Testing the correlations of five spins 1/2

Let Cᵢⱼ = 4⟨Sᵢ·Sⱼ⟩, with ħ = 1. Does any state have these values?
  (a) C₁₂ = 0, C₁₃ = 0, C₁₄ = 0, C₁₅ = −1.1, C₂₃ = 0, C₂₄ = −1.9, C₂₅ = −0.2, C₃₄ = −1, C₃₅ = −1.9, C₄₅ = 0
  (b) C₁₂ = 0.2, C₁₃ = −0.1, C₁₄ = −2.2, C₁₅ = −0.9, C₂₃ = 0, C₂₄ = −0.5, C₂₅ = −2.2, C₃₄ = −0.4, C₃₅ = −0.6, C₄₅ = 0.5
  (c) C₁₂ = −0.8, C₁₃ = −0.7, C₁₄ = −0.9, C₁₅ = −0.9, C₂₃ = −1.4, C₂₄ = −0.4, C₂₅ = −1.1, C₃₄ = −1.1, C₃₅ = −0.4, C₄₅ = −1.1

(a) Each lies in a pair's range, [−3, 1]. The total spin S of a group fixes Σ Sᵢ·Sⱼ over its pairs at [S(S+1) − Σ s(s+1)]/2, and two groups with largest spins a ≥ b have a scalar product of at least −b(a + 1). So sums of C have floors, which the tables test on each group of sites.

For three sites, the sum over all pairs is at least 4·(3/4 − 3·(3/4))/2, at S = 1/2. The sum from each site in turn to the rest, such as C₁₂ + C₁₃, is at least 4·(−1/2)·2.
sites | all pairs ≥ −3 | each site with the rest ≥ −4
1 2 3 | 0 | 0, 0, 0
1 2 4 | −1.9 | 0, −1.9, −1.9
1 2 5 | −1.3 | −1.1, −0.2, −1.3
1 3 4 | −1 | 0, −1, −1
1 3 5 | −3 | −1.1, −1.9, −3
1 4 5 | −1.1 | −1.1, 0, −1.1
2 3 4 | −2.9 | −1.9, −1, −2.9
2 3 5 | −2.1 | −0.2, −1.9, −2.1
2 4 5 | −2.1 | −2.1, −1.9, −0.2
3 4 5 | −2.9 | −2.9, −1, −1.9

For four sites, the sum over all pairs is at least 4·(0 − 4·(3/4))/2, at S = 0. The sum from each site in turn to the rest, such as C₁₂ + C₁₃ + C₁₄, is at least 4·(−1/2)·(5/2). The three ways of splitting them into two pairs give sums such as C₁₃ + C₁₄ + C₂₃ + C₂₄, of at least 4·(−1)·2.
sites | all pairs ≥ −6 | each site with the rest ≥ −5 | two against two ≥ −8
1 2 3 4 | −2.9 | 0, −1.9, −1, −2.9 | −1.9, −1, −2.9
1 2 3 5 | −3.2 | −1.1, −0.2, −1.9, −3.2 | −1.3, −3, −2.1
1 2 4 5 | −3.2 | −1.1, −2.1, −1.9, −1.3 | −3.2, −3, −0.2
1 3 4 5 | −4 | −1.1, −2.9, −1, −3 | −4, −2.1, −1.9
2 3 4 5 | −5 | −2.1, −2.9, −2.9, −2.1 | −5, −1.2, −3.8

For five sites, the sum over all pairs is at least 4·(3/4 − 5·(3/4))/2, at S = 1/2. The sum from each site in turn to the rest, such as C₁₂ + C₁₃ + C₁₄ + C₁₅, is at least 4·(−1/2)·3.
sites | all pairs ≥ −6 | each site with the rest ≥ −6
1 2 3 4 5 | −6.1 | −1.1, −2.1, −2.9, −2.9, −3.2

So no state has them: C₁₂ + C₁₃ + C₁₄ + C₁₅ + C₂₃ + C₂₄ + C₂₅ + C₃₄ + C₃₅ + C₄₅ = −1.1 − 1.9 − 0.2 − 1 − 1.9 = −6.1 is 1.7% beyond its floor.

(b) Each lies in a pair's range, [−3, 1].

sites | all pairs ≥ −3 | each site with the rest ≥ −4
1 2 3 | 0.1 | 0.1, 0.2, −0.1
1 2 4 | −2.5 | −2, −0.3, −2.7
1 2 5 | −2.9 | −0.7, −2, −3.1
1 3 4 | −2.7 | −2.3, −0.5, −2.6
1 3 5 | −1.6 | −1, −0.7, −1.5
1 4 5 | −2.6 | −3.1, −1.7, −0.4
2 3 4 | −0.9 | −0.5, −0.4, −0.9
2 3 5 | −2.8 | −2.2, −0.6, −2.8
2 4 5 | −2.2 | −2.7, 0, −1.7
3 4 5 | −0.5 | −1, 0.1, −0.1

sites | all pairs ≥ −6 | each site with the rest ≥ −5 | two against two ≥ −8
1 2 3 4 | −3 | −2.1, −0.3, −0.5, −3.1 | −2.8, −2.4, −0.8
1 2 3 5 | −3.6 | −0.8, −2, −0.7, −3.7 | −3.2, −1.3, −2.7
1 2 4 5 | −5.1 | −2.9, −2.5, −2.2, −2.6 | −5.8, −0.7, −3.7
1 3 4 5 | −3.7 | −3.2, −1.1, −2.1, −1 | −4.1, −0.9, −2.4
2 3 4 5 | −3.2 | −2.7, −1, −0.4, −2.3 | −3.7, −2.1, −0.6

sites | all pairs ≥ −6 | each site with the rest ≥ −6
1 2 3 4 5 | −6.2 | −3, −2.5, −1.1, −2.6, −3.2

So no state has them: C₁₂ + C₁₃ + C₁₄ + C₁₅ + C₂₃ + C₂₄ + C₂₅ + C₃₄ + C₃₅ + C₄₅ = 0.2 − 0.1 − 2.2 − 0.9 − 0.5 − 2.2 − 0.4 − 0.6 + 0.5 = −6.2 is 3.3% beyond its floor.

(c) Each lies in a pair's range, [−3, 1].

sites | all pairs ≥ −3 | each site with the rest ≥ −4
1 2 3 | −2.9 | −1.5, −2.2, −2.1
1 2 4 | −2.1 | −1.7, −1.2, −1.3
1 2 5 | −2.8 | −1.7, −1.9, −2
1 3 4 | −2.7 | −1.6, −1.8, −2
1 3 5 | −2 | −1.6, −1.1, −1.3
1 4 5 | −2.9 | −1.8, −2, −2
2 3 4 | −2.9 | −1.8, −2.5, −1.5
2 3 5 | −2.9 | −2.5, −1.8, −1.5
2 4 5 | −2.6 | −1.5, −1.5, −2.2
3 4 5 | −2.6 | −1.5, −2.2, −1.5

sites | all pairs ≥ −6 | each site with the rest ≥ −5 | two against two ≥ −8
1 2 3 4 | −5.3 | −2.4, −2.6, −3.2, −2.4 | −3.4, −4.2, −3
1 2 3 5 | −5.3 | −2.4, −3.3, −2.5, −2.4 | −4.1, −3.5, −3
1 2 4 5 | −5.2 | −2.6, −2.3, −2.4, −3.1 | −3.3, −3.2, −3.9
1 3 4 5 | −5.1 | −2.5, −2.2, −3.1, −2.4 | −3.3, −3.8, −3.1
2 3 4 5 | −5.5 | −2.9, −2.9, −2.6, −2.6 | −3, −4.7, −3.3

sites | all pairs ≥ −6 | each site with the rest ≥ −6
1 2 3 4 5 | −8.8 | −3.3, −3.7, −3.6, −3.5, −3.5

So no state has them: C₁₂ + C₁₃ + C₁₄ + C₁₅ + C₂₃ + C₂₄ + C₂₅ + C₃₄ + C₃₅ + C₄₅ = −0.8 − 0.7 − 0.9 − 0.9 − 1.4 − 0.4 − 1.1 − 1.1 − 0.4 − 1.1 = −8.8 is 47% beyond its floor.